Two biased qubits with antisymmetric exchange, and one mode with transverse coupling

With Pauli matrices X, Y, Z and an untruncated oscillator a, in units of a's quantum,
H = 0.25(X₁ + X₂) + Z₁ + Z₂ − 0.25(X₁Z₂ − Z₁X₂) + a†a + (X₁ − X₂)(a + a†).
Bound the ground energy E from below, by sums of squares and by constraints on the ground state's moments.

Bounds are rounded outwards (lower ones down, upper ones up). Gaps and percentages come from the printed numbers, unless stated otherwise.

H is real. A Ritz state with up to 20 quanta gives E ≤ −4.4102662, which is S ≈ 2.29 below the uncoupled level at −2.121. Dropping the square A†A with A = X₁ − X₂ + a leaves −2 + 0.25(X₁ + X₂) + Z₁ + Z₂ + 2X₁X₂ − 0.25(X₁Z₂ − Z₁X₂), so E ≥ −4.8802, a gap of 0.21 S.

Any other squares A†A may be dropped too, if what remains acts on the qubits alone. Letting A combine a, a† and qubit operators of the same symmetry gives −4.4438, closing 93% of that gap. Further terms in A, the best pair first, with the runners-up in brackets:
X₁X₂a and X₁X₂a†: −4.4150, 99% closed (in their place, the pair with Z₂a would reach about −4.4308 and that with Z₁a −4.4309).
X₁a and X₁a†: −4.4117, 99.7% closed (in their place, the pair with X₂a would reach about −4.4117 and that with iY₁a −4.4120).

Pruned and rounded, such a certificate is H = R + Σ Qᵢⱼvᵢ†vⱼ, with Q positive semidefinite and given by its lower triangle:
v = (1, X₁, iY₁, X₂, X₁X₂, X₁Z₂, a, a†, X₁X₂a, X₁X₂a†),
Q = [0.321; 0.095, 2.49; −0.136, −0.376, 0.16; 0.011, −0.676, 0.074, 0.194; 0.314, 0.094, −0.131, 0.01, 0.311; −0.116, 0.394, 0.049, −0.137, −0.111, 0.181; −0.117, 0.779, −0.111, −0.216, −0.116, 0.131, 0.359; 0.139, −0.037, −0.111, 0.042, 0.134, −0.131, −0.019, 0.138; −0.159, −0.79, 0.113, 0.215, −0.158, −0.132, −0.137, 0.019, 0.363; 0.141, −0.036, −0.113, 0.043, 0.136, −0.132, −0.019, 0.137, 0.019, 0.14].
Expanding reproduces H's terms with oscillators, for example:
X₁a: 0.779 − 0.037 + 0.215 + 0.043 = 1
X₂a: −0.79 − 0.036 − 0.216 + 0.042 = −1
a†a: 0.359 + 0.138 + 0.363 + 0.14 = 1
a: −0.117 + 0.139 − 0.158 + 0.136 = 0
iY₁a: 0.111 − 0.111 = 0
iY₂a: −0.132 + 0.132 = 0
X₁X₂a: −0.159 + 0.141 − 0.116 + 0.134 = 0
X₁Z₂a: 0.131 − 0.131 = 0
Z₁X₂a: −0.113 + 0.113 = 0
a²: −0.019 + 0.019 = 0
What remains is R = −3.935 + 0.04(X₁ + X₂) + 0.248Z₁ + 0.212Z₂ + 0.45X₁X₂ − 0.018X₁Z₂ − 0.012Z₁X₂ + 0.098Z₁Z₂, whose lowest eigenvalue gives E ≥ −4.485. This short version closes 84% of the first gap.

Allowing every A that is linear in the oscillator is the same as minimizing ⟨H⟩ over moments of degree 2 with all ⟨A†A⟩ ≥ 0, and gives −4.41046. An eigenstate also has ⟨[H, O]⟩ = 0, which that optimum violates. Of the most violated cases, these four gain most, with shares from unrounded bounds:
[H, Z₁Z₂a] = −i(Y₁Z₂ − Z₁Y₂) + 0.5i(Y₁a − Y₂a) − 0.5i(Y₁Z₂a + Z₁Y₂a) − Z₁Z₂a − 2i(Y₁Z₂a² + Y₁Z₂a†a − Z₁Y₂a² − Z₁Y₂a†a) has the mean 0.0062. Imposed alone, it closes 1.3% of what is left.
[H, Y₁Y₂a] = −i(Y₁Z₂ − Z₁Y₂) − 2i(X₁Y₂a + Y₁X₂a) − Y₁Y₂a + 0.5i(Y₁Z₂a + Z₁Y₂a) − 2i(Y₁Z₂a² + Y₁Z₂a†a − Z₁Y₂a² − Z₁Y₂a†a) has the mean 0.0062. Imposed alone, it closes 1.2% of what is left.
[H, X₁Z₂a] = −Z₂ + iX₁Y₂ − 0.5iX₁Y₂a − X₁Z₂a + 2iY₁Z₂a + 2i(X₁Y₂a² + X₁Y₂a†a) has the mean 0.0034. Imposed alone, it closes under 1% of what is left.
[H, Z₂a] = iY₂ − X₁Z₂ − 0.5iY₂a − Z₂a − 0.5iZ₁Y₂a + 2i(Y₂a² + Y₂a†a) has the mean −0.0032. Imposed alone, it closes under 1% of what is left.
A ground state has ⟨O†[H, O]⟩ ≥ 0 as well, since O cannot lower its energy. One case limits the fourth moment:
O = a²: ⟨2(X₁a†²a − X₂a†²a) + 2a†²a²⟩ ≤ 0.

In the table O runs over the products whose commutator fits the degree, and ⟨Oᵢ†[H, Oⱼ]⟩ is a positive matrix. A row keeps the bound from a subset of its constraints if that came out higher.
constraints | moments | lower bound | gap/S | time
degree 2: squares | 51 | −4.41046 | 8.5e-5 | 20 ms
and [H, O] | 51 | −4.4102685 | 1.0e-6 | 20 ms
and O†[H, O] | 51 | −4.4102676 | 6.1e-7 | 50 ms
degree 4: squares alone | 125 | −4.41046 | 8.5e-5 | 60 ms
and O†[H, O] for O = a² | 125 | −4.410340 | 3.2e-5 | 60 ms
and [H, O] | 125 | −4.4102678 | 7.0e-7 | 80 ms
and O†[H, O] | 125 | −4.4102676* | 6.1e-7 | 0.3 s
*Proved, but the solver was too inaccurate to tell whether these constraints give more.
Squares of degree 4 alone gain nothing, as their quartic terms cannot cancel. The solver's residuals are bounded with the ground state's ‖aᵏψ‖ ≤ 2ᵏ, which follows from taking those powers for O. Maximizing ⟨H⟩ under the last row's constraints gives E ≤ −4.15 with no trial state.

With ⟨H⟩ held below the Ritz bound, the sixth row encloses these moments of the equal mixture of ground states:
moment | first row's optimum (uncertified) | proved
⟨X₁⟩ | −0.948 | [−0.9503, −0.9500]
⟨Z₁⟩ | −0.303 | [−0.3026, −0.3024]
⟨X₂⟩ | 0.931 | [0.9329, 0.9331]
⟨Z₂⟩ | −0.346 | [−0.3461, −0.3460]
⟨X₁Z₂⟩ | 0.333 | [0.3332, 0.3334]
⟨Z₁X₂⟩ | −0.287 | [−0.2875, −0.2874]
⟨X₁a⟩ | −1.801 | [−1.8015, −1.8013]
⟨X₂a⟩ | 1.775 | [1.7756, 1.7757]
⟨a²⟩ | 3.576 | [3.5769, 3.5772]